Raising a lower bound a few Pauli strings at a time: 8 electrons in 6 orbitals of dimethyl sulfone with its C1–S and S–C3 bonds stretched to 3.10 Å

Dimethyl sulfone (C₂H₆O₂S, SMILES CS(C)(=O)=O, with its heavy atoms numbered from the left), with its C1–S and S–C3 bonds stretched from 1.81 to 3.10 Å. We keep 8 electrons in 6 localized RHF/6-31G orbitals, and freeze the other 42. Filled in the mean field: 1 = p(O5), 2 = px(O4), 3 = px(O5), 4 = σ(C1–S–C3). Empty: 5 = σ*(S–C3), 6 = σ*(C1–S).

We keep only the states in which each of the orbital pairs (2, 6) and (4, 5) holds one up and one down electron. Orbitals 1 and 3 stay full. Each electron is then a qubit, which is 0 in the first orbital of its pair and 1 in the second. Qubits 1 and 2 are the pairs' up electrons, and 3 and 4 their down electrons. Leaving out states can only raise the energy, so a lower bound for these qubits is not one for the whole active space. In Pauli strings, with rounded coefficients in millihartree and without its constant or any very small terms, H is defined as the average of this sum and its image under the exchange of qubits 1 ↔ 3 and 2 ↔ 4:
113 X1 − 468 Z1 + 52 X2 − 156 Z2 + 7 X1X2 − 3 X1Z2 + 7 Y1Y2 − 15 Z1X2 − 9 Z1Z2 + 58 X1X3 − 140 X1Z3 + 103 Z1Z3 − 38 X1X4 + 30 X1Z4 + 33 Z1X4 − 41 Z1Z4 + 102 X2X4 − 70 X2Z4 + 20 Z2Z4

E₀ is the lowest eigenvalue of this H. Its energy is linear in the moments, the expectation values of Pauli strings. As H is real, we can take the state to be real, so that strings with an odd number of Y's have moment zero. We also average the state over the exchange, so that a string and its image have the same moment. Minimizing ⟨H⟩ over all values of the moments that meet a chosen set of necessary conditions is a semidefinite program, and gives a lower bound (the moment or sum-of-squares hierarchy, or bootstrap).

The conditions that we impose are:
- Box bounds: every moment is within ±1.
- The square O†O has ⟨O†O⟩ ≥ 0 for every real combination O of the operators in a chosen basis, so that their moment matrix ⟨A†B⟩ is positive semidefinite. The basis can hold 1 and any string, times i if it has an odd number of Y's. Products follow from X² = Y² = Z² = 1, XY = iZ, YZ = iX and ZX = iY. A moment enters the program when it first appears in H or in a condition, so a larger basis can bring new unknowns. So we test a candidate on the known part of its matrix, leaving out the operators whose products with it are new moments.

This H is small enough to diagonalize, so we do that first. To make a trial state, we take the main kets of the exact lowest state, and optimize and round their amplitudes. This trial state, which we don't normalize, gives an upper bound. Its kets give the qubits in order, with Z = 1 on 0 and Z = −1 on 1.
ψ = 200|0000⟩ − 53|0101⟩ + 16|0110⟩ + 16|1001⟩ + 14|0100⟩ − 14|1010⟩ + 14|0001⟩ + 8|1000⟩ + 8|0010⟩ − 7|1100⟩ − 7|0011⟩ − 5|1101⟩ − 5|0111⟩ + 5|1111⟩ − 2|1110⟩ − 2|1011⟩
Its energy is U ≈ −584.977, and its correlation energy, counted from its first ket, is 34. By the gap we mean U minus the lower bound, and by a gain or loss a rise or fall of the lower bound. We also use E₀ to judge our progress and decide when to stop.

We start with these operators in the basis:
Basis: 1, X1, iY1, Z1, X2, iY2, Z2, X3, iY3, Z3, X4, iY4, Z4
The bound is then −619.6.

At each step we look for single operators or small groups that would rule out the current minimizer, and shortlist them, mainly by cheap estimates that use ψ. We try each candidate by solving again, and keep the one that raises the bound most per operator. Those that we show or work through are picked afterwards: the winner, and a sample that favours large gains and violations. Choices are made before rounding, and ties or very near ties are broken arbitrarily. Gains, losses and computed bounds follow from the rounded gaps, so a very small gain or loss shows as zero. Moments, matrix entries, weights and other diagnostics are each rounded from unrounded values, so they can disagree in the last digits, or show as zero when small. Numbers are computed in floating point unless they are called proved. Proved bounds are rounded outwards, and the windows between them come from the printed numbers, as do percentages. By the minimizer we mean the optimal moments, taken near their analytic centre if they aren't unique.

The dual solution is a certificate: it writes ⟨H⟩ as the bound plus nonnegative terms, such as weighted squares. A term's slack is its value in ψ, so the slacks add up to the gap and show where the bound, or ψ, falls short. In a tight certificate, an operator's square can therefore have a large weight only if the operator nearly annihilates ψ. A certificate's split into squares isn't unique, so squares that we quote in different places can come from different splits.

Step 1. The gap is 34.6. We try 50 candidates, and show 14.
(a) The minimizer has ⟨Z1Z3⟩ = 0.37 (0.96 in ψ), ⟨X1X3⟩ = −0.51 (−0.15 in ψ; coefficient 58 in ⟨H⟩, counting every term with this moment), ⟨Y1Y3⟩ = 0.40 (0.14 in ψ; coefficient 0 in ⟨H⟩) and ⟨Z1⟩ = 0.83. For O = X1 + 0.7 iY1 − 0.7 X1Z3 − 0.6 iY3,
⟨O†O⟩ = 2.34 − 2.8⟨Z1⟩ + 0.98⟨Z1Z3⟩ − 0.84⟨Y1Y3⟩ + 0.84⟨X1X3⟩ = 2.34 − 2.32 + 0.36 − 0.34 − 0.43 = −0.39, against 0.33 in ψ.
Adding X1Z3 would bring in 4 new moments. It gains 20.5.
(b) The minimizer has ⟨X2X4⟩ = −0.69 (−0.49 in ψ; coefficient 102 in ⟨H⟩) and ⟨Z1Z4⟩ = 0.89. For O = Z3 − 0.8 Z2 + 0.6 X2Z3X4,
⟨O†O⟩ = 2 − 1.6⟨Z1Z4⟩ + 1.2⟨X2X4⟩ = 2.00 − 1.42 − 0.83 = −0.25, against 0.061 in ψ.
Adding X2Z3X4 would bring in 6 new moments. It gains 2.8.
Gains from other candidates: iY1Z3 → 7.2; Z1Z3 → 11.2; X2X4 → 12.8; iX2Y4 → 10.7; X2Z4 → 11.1; iY2X4 → 10.7; iY2Z4 → 8.7; Z2X4 → 11.1; iZ2Y4 → 8.7; iY3Z4 → 1.0; Z3Z4 → 2.4; Z1Z2Z4 → 1.6.
We keep X1Z3. To see why X1Z3 and X1 go together, note that X1Z3|0000⟩ = X1|0000⟩. So this ket of ψ is annihilated by X1Z3 − X1. Its square averages to 0.056 in ψ, against 1.0 for X1Z3 alone. The new certificate has X1Z3 in the square of X1 + 0.59 iY1 − 0.43 X1Z3 + 0.39 + …, with weight 173, and its cross terms with X1Z3 supply −57 of the coefficient −140 of ⟨X1Z3⟩ in ⟨H⟩.

Step 2. The gap is 14.08. We try 50 candidates, and show 9.
(a) The minimizer has ⟨X2X4⟩ = −0.63 (−0.49 in ψ; coefficient 102 in ⟨H⟩) and ⟨Z1Z4⟩ = 0.85. For O = Z4 − 0.8 Z1 + 0.6 iX2Y4,
⟨O†O⟩ = 2 − 1.6⟨Z1Z4⟩ + 1.2⟨X2X4⟩ = 2.000 − 1.360 − 0.756 = −0.116, against 0.061 in ψ.
Adding iX2Y4 would bring in the new moments ⟨Y1X2Y4⟩ and ⟨Y1Y2X4⟩. It gains 9.69.
(b) The minimizer has ⟨Z2Z4⟩ = 0.25 (0.95 in ψ), ⟨Z1Z2⟩ = 0.67 and ⟨Y2Y4⟩ = 0.61. For O = Z3 − 0.9 Z2 − 0.8 iY2X4 − 0.7 Z4,
⟨O†O⟩ = 2.94 − 1.8⟨Z1Z4⟩ − 1.4⟨Z1Z2⟩ + 1.44⟨X2X4⟩ + 1.26⟨Z2Z4⟩ − 1.12⟨Y2Y4⟩ = 2.94 − 1.53 − 0.94 − 0.91 + 0.32 − 0.68 = −0.80, against 0.21 in ψ.
Adding iY2X4 would bring in the new moments ⟨Y1X2Y4⟩ and ⟨Y1Y2X4⟩. It gains 9.82.
Gains from other candidates: X1Z4 and X1Z3Z4 → 2.17; Z1X4 → 1.13; Z2X3 → 1.61; X2X4 → 7.93; iY2X4, Y2Z3Y4 and Z2Z3Z4 → 10.11; iY2Z4 → 4.02; Z3Z4 → 1.22.
We keep iY2X4. The new certificate has iY2X4 in the square of X4 − 0.87 Z2 + 0.74 iY4 − 0.49 iY2X4 + …, with weight 40, and its cross terms with iY2X4 supply 34 of the coefficient 102 of ⟨X2X4⟩ in ⟨H⟩.

Step 3. The gap is 4.26. We try 50 candidates, and show 10.
Terms with most slack, taking at most one from each block: the square of X1 + 0.86 X4 + 0.75 iY4 + 0.9 + … with weight 30 has 1.7.
The minimizer has ⟨Z1X2⟩ = 0.186 (0.11 in ψ; coefficient −15 in ⟨H⟩), ⟨X2⟩ = 0.050 (0.10 in ψ; coefficient 52 in ⟨H⟩) and ⟨Z1⟩ = 0.928. For O = Z3 − X4 + Z3X4 − 1,
⟨O†O⟩ = 4 − 4⟨Z1X2⟩ + 4⟨X2⟩ − 4⟨Z1⟩ = 4.00 − 0.74 + 0.20 − 3.71 = −0.25, against 0.070 in ψ.
Adding Z3X4 would bring in the new moments ⟨Z1X2Z3⟩, ⟨Z1X2X4⟩ and ⟨Z1X2Z4⟩. It gains 1.98.
Gains from other candidates: Z1X2 → 1.72; Z1X3 and iZ1Y3 → 2.09; X1Z4 → 0.64; Z1X4 → 1.05; iY2Z3 → 0.75; X2X4 → 1.89; iX1X2Y3 → 0.21; iY1X2X3 → 0.10; Z1Z3X4 → 0.96.
We keep Z3X4. Note that Z3X4|0000⟩ = X4|0000⟩. So this ket of ψ is annihilated by Z3X4 − X4. Its square averages to 0.056 in ψ, against 1.0 for Z3X4 alone. The new certificate has Z3X4 in the square of X4 + 0.82 X3 − 0.56 Z3 − 0.5 Z3X4 + 0.84 + …, with weight 26, and its cross terms with Z3X4 supply 15 of the coefficient 52 of ⟨X2⟩ in ⟨H⟩.

In tables, O combines the new operators, and perhaps some already in the basis, so that its square has a negative average at the minimizer.

Step 4. The gap is 2.280. We try 50 candidates, and show 7.
The off-diagonal moments that lower the minimizer's energy most, relative to ψ, are ⟨X1X4⟩ = 0.23 (0.17 in ψ; coefficient −38 in ⟨H⟩), ⟨X1X3⟩ = −0.180 (−0.147 in ψ; coefficient 58 in ⟨H⟩) and ⟨X2Z4⟩ = 0.191 (0.167 in ψ; coefficient −70 in ⟨H⟩).
add | O | ⟨O†O⟩ | in ψ | gain
X1X2, iY1X2 | X1 + iY1 + 0.7 X1X2 + 0.7 iY1X2 + 0.4 X2 + 0.4 iY2 | −0.022 | 0.040 | 0.949
iY1Z3 | X1 + 0.9 iY1 − 0.9 X1Z3 − 0.9 iY1Z3 + 0.3 X3 | −0.048 | 0.010 | 0.616
Z1X3 | (no short one found with round coefficients and a sizeable violation) | – | – | 0.673
X2X4 | X2X4 + 0.6 iY2X4 − 0.54 Z4 + 0.5 X2 + 0.5 iY2 + 0.9 | −0.020 | 0.016 | 0.360
iY3Z4 | X4 − Z3X4 − 0.7 Z3 − 0.4 iY3 + 0.4 iY3Z4 + 0.7 | −0.022 | 0.040 | 0.415
Z1Z3X4 | Z3X4 − Z1Z3X4 + 0.8 Z1 − 0.2 X1Z3 − 0.8 | −0.033 | 0.053 | 0.113
X1Z2Z3Z4 | Z2 − Z4 − X1Z3 + X1Z2Z3Z4 | −0.13 | 0.083 | 0.127
We keep Z1X3.

Step 5. The gap is 1.607. We try 50 candidates, and show 6.
Terms with most slack: the square of X1 + 0.73 Z2 − 0.64 Z3 + 0.57 X3 + … with weight 34 has 0.60.
add | O | ⟨O†O⟩ | in ψ | gain
iY1Z3 | X1 + iY1 − iY1Z3 − 0.9 X1Z3 + 0.3 Z1X3 | −0.090 | 0.017 | 0.764
iZ1Y3 | X3 + iY3 − iZ1Y3 − 0.9 Z1X3 + 0.3 X1Z3 | −0.090 | 0.017 | 0.786
X2Z3 | X2Z3 + 0.8 iY2 − 0.6 Z1 + 0.5 Z3X4 + 0.1 iY2X4 + 0.46 | −0.015 | 0.031 | 0.485
X2X4 | X2X4 + 0.6 iY2 + 0.6 iY2X4 − 0.52 Z4 + 0.5 X2 + 0.9 | −0.018 | 0.021 | 0.429
Z3Z4 | X1 − 0.6 Z4 − 0.6 X1Z3 + 0.6 Z3Z4 + 0.4 iY1 − 0.2 iY3 | −0.012 | 0.048 | 0.662
iX1Z2Y3, iX1Y3Z4, X1Z2Z3Z4 | X1Z3 − X1Z2Z3Z4 − 0.8 Z2 + 0.8 Z4 + 0.6 iX1Z2Y3 − 0.6 iX1Y3Z4 | −0.17 | 0.023 | 0.307
We keep iZ1Y3. Note that iZ1Y3|0000⟩ = −Z1X3|0000⟩. So this ket of ψ is annihilated by iZ1Y3 + Z1X3. Its square averages to 0.056 in ψ, against 1.0 for iZ1Y3 alone. The new certificate has iZ1Y3 in the square of Z1X3 + 0.78 iZ1Y3 − 0.32 X3 − 0.35 + …, with weight 155.

Step 6. The gap is 0.821. We try 55 candidates, and show 1.
add | O | ⟨O†O⟩ | in ψ | gain
X3X4, iY3X4 | (no short one found with round coefficients and a sizeable violation) | – | – | 0.448
We keep X3X4 and iY3X4. Note that X3X4|0000⟩ = −iY3X4|0000⟩. So this ket of ψ is annihilated by X3X4 + iY3X4. Its square averages to 0.056 in ψ, against 1.0 for X3X4 alone. The new certificate has X3X4 in the square of X3X4 + 0.92 iY3X4 + 0.85 X3 + 1.28 + …, with weight 23, and its cross terms with X3X4 supply 39 of the coefficient 52 of ⟨X2⟩ in ⟨H⟩.

Step 7. The gap is 0.373. We try 50 candidates, and show 1.
Terms with most slack: the square of iZ1Y3 + 0.93 Z2 + 0.75 X1 − 0.72 Z3 + … with weight 27 has 0.20.
add | O | ⟨O†O⟩ | in ψ | gain
iY1X2Z3 | (no short one found with round coefficients and a sizeable violation) | – | – | 0.157
We keep iY1X2Z3.

Step 8. The gap is 0.216. We try 50 candidates, and show 1.
Terms with most slack: the square of iZ1Y3 + 0.84 X3 + 0.81 Z2 + 0.77 X3X4 + … with weight 23 has 0.10.
add | O | ⟨O†O⟩ | in ψ | gain
iY1Z3X4 | (no short one found with round coefficients and a sizeable violation) | – | – | 0.120
We keep iY1Z3X4.

Step 9. The gap is 0.096. We try 50 candidates, and show 1.
Terms with most slack: the square of Z2 + 0.74 X3 − 0.68 X4 − 0.55 Z1X3 + … with weight 35 has 0.061.
add | O | ⟨O†O⟩ | in ψ | gain
iY1X2 | (no short one found with round coefficients and a sizeable violation) | – | – | 0.069
We keep iY1X2. Note that iY1X2|0000⟩ = iY1X2Z3|0000⟩. So this ket of ψ is annihilated by iY1X2 − iY1X2Z3. Its square averages to 0.056 in ψ, against 1.0 for iY1X2 alone. The new certificate has iY1X2 in the square of X3 − 0.88 Z1 − 0.78 Z1X3 − 0.6 iY1X2 + 0.6 iY1X2Z3 + …, with weight 21.

With 10 operators added, the bound is −585.004 and the gap is 0.027. We stop here, because little is left to gain in this way.

Putting every allowed operator into the basis would leave a gap of 0.009.

A cheaper search takes the candidate with the highest score per operator at each step, without trying the others. Let −v be the lowest eigenvalue that the candidate's block would have at the minimizer, and s the average in ψ of that eigenvector's square. From the same start, each score picks up to 10 operators, and stops sooner if it finds no candidate that fits. These are its picks, and the gap after each:
By the violation v: iX2Y4 → 23.92; Z1Z3 → 14.64; Z1X2Z3 → 9.84; X1Z3 → 1.565; X2X4 → 1.105; Z2X3Z4 → 1.070; Z1X3 → 0.759; iY1X3 → 0.307; X1X2Z3Z4 → 0.088; iX1Y2 → 0.074.
By the relative violation v/(v + s): Z1Z2 → 32.2; Z1Z3 → 22.19; iX2Y4 → 14.37; X2X4 → 9.54; Z1X2Z3 → 7.71; Z1X3 → 1.045; Y1Y3 → 0.600; X1X3 → 0.255; Z1X2X3 → 0.117; iZ1X2Y3 → 0.084.
By their product v²/(v + s): iX2Y4 → 23.92; Z1Z3 → 14.64; Z1X2Z3 → 9.84; Z1X3 → 1.836; X2X4 → 1.229; iY1X3 → 0.536; X1X2Z3 → 0.384; X1X3 → 0.201; iY1X2 → 0.099; Z1Z2Z3 → 0.035.
The search above left 0.027 after 10 operators.

The sum-of-squares certificate for the conditions that we chose, rounded to rational numbers and verified in exact arithmetic, proves E₀ ≥ −585.004. These are some of its main squares:
weight | operator | slack
101 | Z1X3 + 0.93 iZ1Y3 − 0.37 X3 + 0.36 Z1 + … | 0.002
46 | Z2 − 0.8 X4 − 0.57 iY4 + 0.53 iY2X4 + … | 0.018
26 | iY1 + 0.96 X1 − 0.54 Z1 − 0.27 iY1X2 + … | 0.002
22 | X3 + 0.79 iY3 + 0.64 iY3X4 + 0.64 X3X4 + … | 0.001
9.3 | Z4 − 0.9 X2 − 0.7 X4 − 0.97 + … | 0.004

With the trial state, we have proved −585.004 ≤ E₀ ≤ −584.977, a window of 0.027, or 0.079% of ψ's correlation energy. Our earlier diagonalization gave E₀ ≈ −584.986, so the lower bound is off by 0.018 and the upper by 0.009.